Building the Kantorovich potential of three electrons on 11 sites of a square lattice

A finite lattice model has three electrons, at most one per site. The sites are A (1,0), B (0,1), C (1,1), D (1,2), E (2,2), F (3,2), G (1,3), H (2,3), J (3,3), K (1,4), L (2,4):

    A
  B C
    D E F
    G H J
    K L

The gate-screened pair energy 200(1/r − 1/√(r² + 9)) is rounded to w = 137, 81, 45, 36, 22, 20, 17, 13, 10, 9 at squared distances r² = 1, 2, 4, 5, 8, 9, 10, 13, 16, 17. The mean occupations are ρ = A 0.4, B 0.2, C 0.15, D 0.2, E 0.2, F 0.25, G 0.45, H 0.4, J 0.4, K 0.2, L 0.15. A plan is a mixture of configurations (lists of occupied sites) with these means, and V is the least mean repulsion of any plan. No quantum state with these occupations has less.

The pair energies are
   B   C   D   E   F   G   H   J   K   L
A 81 137  45  36  22  20  17  13  10   9
B    137  81  36  17  36  22  13  17  13
C        137  81  36  45  36  22  20  17
D            137  45 137  81  36  45  36
E                137  81 137  81  36  45
F                     36  81 137  22  36
G                        137  45 137  81
H                            137  81 137
J                                 36  81
K                                    137

Given any potential u on the sites, call a configuration's repulsion minus its sum of u its net energy. If c is the lowest of the 165 net energies, averaging gives V ≥ c + Σ u_i ρ_i. Start from the potential of ρ less the one unit of charge nearest the site (its own first), rounded: u = A 35, B 45, C 71, D 107, E 123, F 73, G 112, H 151, J 81, K 63, L 83. The lowest is BEL, with c = 94 − 45 − 123 − 83 = −157, so V ≥ −157 + 266.15 = 109.15.

If every lowest configuration has at most k electrons in a set S, but ρ(S) > k, raising u on S by δ gains δ(ρ(S) − k), until a fuller configuration ties. Each step scans many sets for an S with a large gain. It lists the configurations that are lowest, then one that ties with them soonest and its present net energy.
1. S = DFGK has ρ = 1.1 but gets none from BEL. CGJ has 1 there, at 112 − 71 − 112 − 81 = −152, so δ = 5. Now u = (35, 45, 71, 112, 123, 78, 117, 151, 81, 68, 83), c = −157, V ≥ 114.65.
2. S = AEFGHK has ρ = 1.9 but gets 1 from BEL, CGJ. ADH has 2 there, at 143 − 35 − 112 − 151 = −155, so δ = 2. Now u = (37, 45, 71, 112, 125, 80, 119, 153, 81, 70, 83), c = −159, V ≥ 116.45.
3. S = EFGHJKL has ρ = 2.05 but gets at most 2 from ADH, AGJ, BEL, CGJ. FGL has 3 there, at 153 − 80 − 119 − 83 = −129, so δ = 30. Now u = (37, 45, 71, 112, 155, 110, 149, 183, 111, 100, 113), c = −219, V ≥ 117.95.
4. S = DEGH has ρ = 1.25 but gets 1 from AGJ, BEL, CGJ, FGL. EGL has 2 there, at 207 − 155 − 149 − 113 = −210, so δ = 9. Now u = (37, 45, 71, 121, 164, 110, 158, 192, 111, 100, 113), c = −228, V ≥ 120.2.
5. S = DHK has ρ = 0.8 but gets none from AGJ, BEL, CGJ, EGL, FGL. BFH has 1 there, at 120 − 45 − 110 − 192 = −227, so δ = 1. Now u = (37, 45, 71, 122, 164, 110, 158, 193, 111, 101, 113), c = −228, V ≥ 121.
6. S = ADEH has ρ = 1.2 but gets at most 1 from AGJ, BEL, BFH, CGJ, CHK, DFL, EGL, FGL. AEL has 2 there, at 90 − 37 − 164 − 113 = −224, so δ = 4. Now u = (41, 45, 71, 126, 168, 110, 158, 197, 111, 101, 113), c = −232, V ≥ 121.8.
7. S = DEHJ has ρ = 1.2 but gets 1 from AEL, AGJ, BEL, BFH, CHK, DFL, EGL. EGJ has 2 there, at 207 − 168 − 158 − 111 = −230, so δ = 2. Now u = (41, 45, 71, 128, 170, 110, 158, 199, 113, 101, 113), c = −234, V ≥ 122.2.
8. S = BDGK has ρ = 1.05 but gets at most 1 from AEL, AGJ, BEL, BFH, CHK, DFL, EGJ, EGL. BEK has 2 there, at 89 − 45 − 170 − 101 = −227, so δ = 7. Now u = (41, 52, 71, 135, 170, 110, 165, 199, 113, 108, 113), c = −241, V ≥ 122.55.
9. S = DGH has ρ = 1.05 but gets at most 1 from AGJ, BEK, BEL, BFH, CHK, DFK, DFL, EGJ, EGL. DFH has 2 there, at 207 − 135 − 110 − 199 = −237, so δ = 4. Now u = (41, 52, 71, 139, 170, 110, 169, 203, 113, 108, 113), c = −245, V ≥ 122.75.
10. S = ABCDEHJL has ρ = 2.1 but gets at most 2 from AGJ, BFH, CHK, DFH, DFK, DFL, EGJ, EGL. BEL has 3 there, at 94 − 52 − 170 − 113 = −241, so δ = 4. Now u = (45, 56, 75, 143, 174, 110, 169, 207, 117, 108, 117), c = −253, V ≥ 123.15.
11. S = BDGK has ρ = 1.05 but gets 1 from AGJ, BEL, BFH, CHK, DFH, DFL, EGJ, EGL. BHK has 2 there, at 120 − 56 − 207 − 108 = −251, so δ = 2. Now u = (45, 58, 75, 145, 174, 110, 171, 207, 117, 110, 117), c = −255, V ≥ 123.25.
12. S = ABCDEFGK has ρ = 2.05 but gets 2 from AGJ, BEL, BFH, BHK, CHK, DFH, DFL, DHK, DJK, EGJ, EGL. AEG has 3 there, at 137 − 45 − 174 − 171 = −253, so δ = 2. Now u = (47, 60, 77, 147, 176, 112, 173, 207, 117, 112, 117), c = −259, V ≥ 123.35.

The lowest configurations can now be mixed into ρ, and such a plan attains the bound:
probability | configuration | repulsion | sum of u
0.4 | AGJ | 20 + 13 + 45 = 78 | 337
0.2 | DFH | 45 + 81 + 81 = 207 | 466
0.15 | CHK | 36 + 20 + 81 = 137 | 396
0.1 | BEL | 36 + 13 + 45 = 94 | 353
0.05 | BEK | 36 + 17 + 36 = 89 | 348
0.05 | BFH | 17 + 22 + 81 = 120 | 379
0.05 | EGL | 81 + 45 + 81 = 207 | 466
Hence V = 0.4·78 + 0.2·207 + 0.15·137 + 0.1·94 + 0.05·89 + 0.05·120 + 0.05·207 = 123.35, which is 135.91 below the mean field, Σ_{i<j} w_ij ρ_i ρ_j ≈ 259.26. Relative to that 135.91, the gap was 10% initially, 4.0% after step 3, 1.1% after step 6, 0.44% after step 9 and 0.074% after step 11.